Exactly solvable pieces for the spin-3/2 Heisenberg model on the floret pentagonal lattice, J = (1, 1, 1)

Spins 3/2 sit on the infinite floret pentagonal lattice (the dual of the tiling 3⁴.6). Its 2D cell has nine sites (A, B1 to B6, C1, C2), and B2(0,−1) is B2 shifted by (0,−1) cells. Each cell's 15 bonds form three symmetry classes:
class 1, J₁ = 1: A–B1, A–B2(0,−1), A–B3, A–B4, A–B5(1,0), A–B6 (making six-arm stars)
class 2, J₂ = 1: B1–B2, B3–B4(−1,−1), B5–B6 (making dimers)
class 3, J₃ = 1: B1–C1, B2–C2, B3–C1(0,−1), B4–C2, B5–C1, B6–C2(−1,−1) (making three-arm stars)
H = Σ J Sᵢ·Sⱼ counts each bond once, with ħ = 1. Bound the ground-state energy per site, e.

Decimal bounds are rounded outwards (lower ones down, upper ones up). Gaps and percentages come from the printed numbers.

Let cₖ be the mean of ⟨S·S⟩ over class k. The classes have 2/3, 1/3 and 2/3 bonds per site, so e = (2/3)c₁ + (1/3)c₂ + (2/3)c₃. An operator inequality on a small piece, averaged over its symmetry copies, constrains c₁, c₂ and c₃ in any state. Minimizing e under such constraints gives a lower bound. A piece's sites are numbered as listed, and a sum of spins shares its letter with its quantum number.

Single bonds allow −15/4 ≤ c₁, c₂, c₃ ≤ 9/4, so e ≥ −25/4, with the optimum c = (−15/4, −15/4, −15/4).

Stars.
(a) On the three-arm star {C1, B1, B5, B3(0,1)}, K = S₂+S₃+S₄ and T = S₁+K give S₁·K = (1/2)T(T+1) − (1/2)K(K+1) − 15/8, with minimum −33/4 at (K, T) = (9/2, 3) (next −27/4 at (7/2, 2), then −21/4 at (5/2, 1)). Its three bonds of class 3 give 3c₃ ≥ −33/4, which the last optimum's −45/4 violates.
(b) The three-arm star {B1, A, B2, C1} has the levels of (a). Its bonds 1–2 (class 1), 1–3 (class 2) and 1–4 (class 3) give c₁ + c₂ + c₃ ≥ −33/4, which the last optimum's −45/4 violates.
(c) On the six-arm star {A, B1, B3, B4, B6, B2(0,−1), B5(1,0)}, K = S₂+…+S₇ and T = S₁+K give S₁·K = (1/2)T(T+1) − (1/2)K(K+1) − 15/8, with minimum −15 at (K, T) = (9, 15/2) (next −27/2 at (8, 13/2), then −12 at (7, 11/2)). Its six bonds of class 1 give 6c₁ ≥ −15, which the last optimum's −45/2 violates.
By (a), (b) and (c), e = (1/9)(3c₃) + (1/3)(c₁ + c₂ + c₃) + (1/18)(6c₁) ≥ −11/12 − 11/4 − 5/6 = −9/2, now at c = (−5/2, −3, −11/4).

Trial states give upper bounds.
Point the spins in a plane, with A at 0°, B1 at 120°, B2 at 240°, B3 at 120°, B4 at 240°, B5 at 120°, B6 at 240°, C1 at 300°, C2 at 60° in every cell. Then c₁ = (9/4)cos 120°, c₂ = (9/4)cos 120° and c₃ = (9/4)cos 180°, so e ≤ −21/8 = −2.625.
Put B2, B4, B6 and C1 down and A, B1, B3, B5 and C2 up in every cell. Then 3 of 6, 3 of 3 and 6 of 6 bonds are antiparallel, so c = (0, −9/4, −9/4) and e ≤ −9/4 = −2.25.
On each antiparallel bond, with i up and j down, now apply exp(−2iθ SˣᵢSʸⱼ), and write s = sin θ, u = cos θ. These gates commute, and a partner of spin S shortens a site's mean spin by u^(2S). Summing 2S over a site's partners gives m = 9 (A, B2, B4, B6, C1, C2) and 6 (B1, B3, B5). With g = uᵐ⁻¹, a gated bond's ⟨S·S⟩ is multiplied by gᵢgⱼ + s(gᵢ + gⱼ), and any other's by u^(2S) for each partner that its ends don't share:
  c₁ = (9/8)u¹⁵ − (9/8)u¹⁶ − (9/4)su⁸
  c₂ = −(9/4)u¹³ − (9/4)su⁵ − (9/4)su⁸
  c₃ = −(9/8)u¹³ − (9/8)u¹⁶ − (9/8)su⁵ − (27/8)su⁸
At s = 0.16, c ≈ (−0.3126, −2.5629, −2.5202) and e ≤ −2.7428.
Or isolate the two-arm stars {A, B1, B3}, {C2, B2, B4} and {B5, B6, C1}, repeated in every cell. Rotation-averaged ground states make all other bonds vanish. On {A, B1, B3}, K = S₂+S₃ and T = S₁+K give S₁·K = (1/2)T(T+1) − (1/2)K(K+1) − 15/8, with minimum −6 at (K, T) = (3, 3/2). So e ≤ (−3 × 6)/9 = −2.

Each row keeps the pieces above it, except in the last column. Gaps run from the exact fractions above to the −2.7428 of the gated state, relative to its magnitude.
pieces added | inequalities kept for these pieces (the strongest for each left side) | e ≥ | gap | e ≥ from these and single bonds
single bonds | 6 | −6.2500 | 128% | −6.2500
stars | 6 | −4.5000 | 64% | −4.5000
Of the inequalities kept in all rows together, three aren't printed above, as no bound in the table needs them.

So −4.5000 ≤ e ≤ −2.7428. The gated state leaves slack 0.6894 in (a), 2.8543 in (b) and 13.1244 in (c). Multiplied by 1/9, 1/3 and 1/18, that is 4.4%, 54.1% and 41.5% of the gap of 1.7572. With e ≤ −2.7428, the inequalities above force −2.500 ≤ c₁ ≤ 0.511; −2.750 ≤ c₃ ≤ 0.261.

Varying J₃ alone also uses:
  c₁ + c₂ ≥ −6, from equal weights on the two-arm star {B1, A, B2}
The bound is then a broken line:
J₃ | optimal c | e ≥
0 to 1/2 | (−5/2, −7/2, −9/4) | −17/6 − (3/2)J₃
1/2 to 2 | (−5/2, −3, −11/4) | −8/3 − (11/6)J₃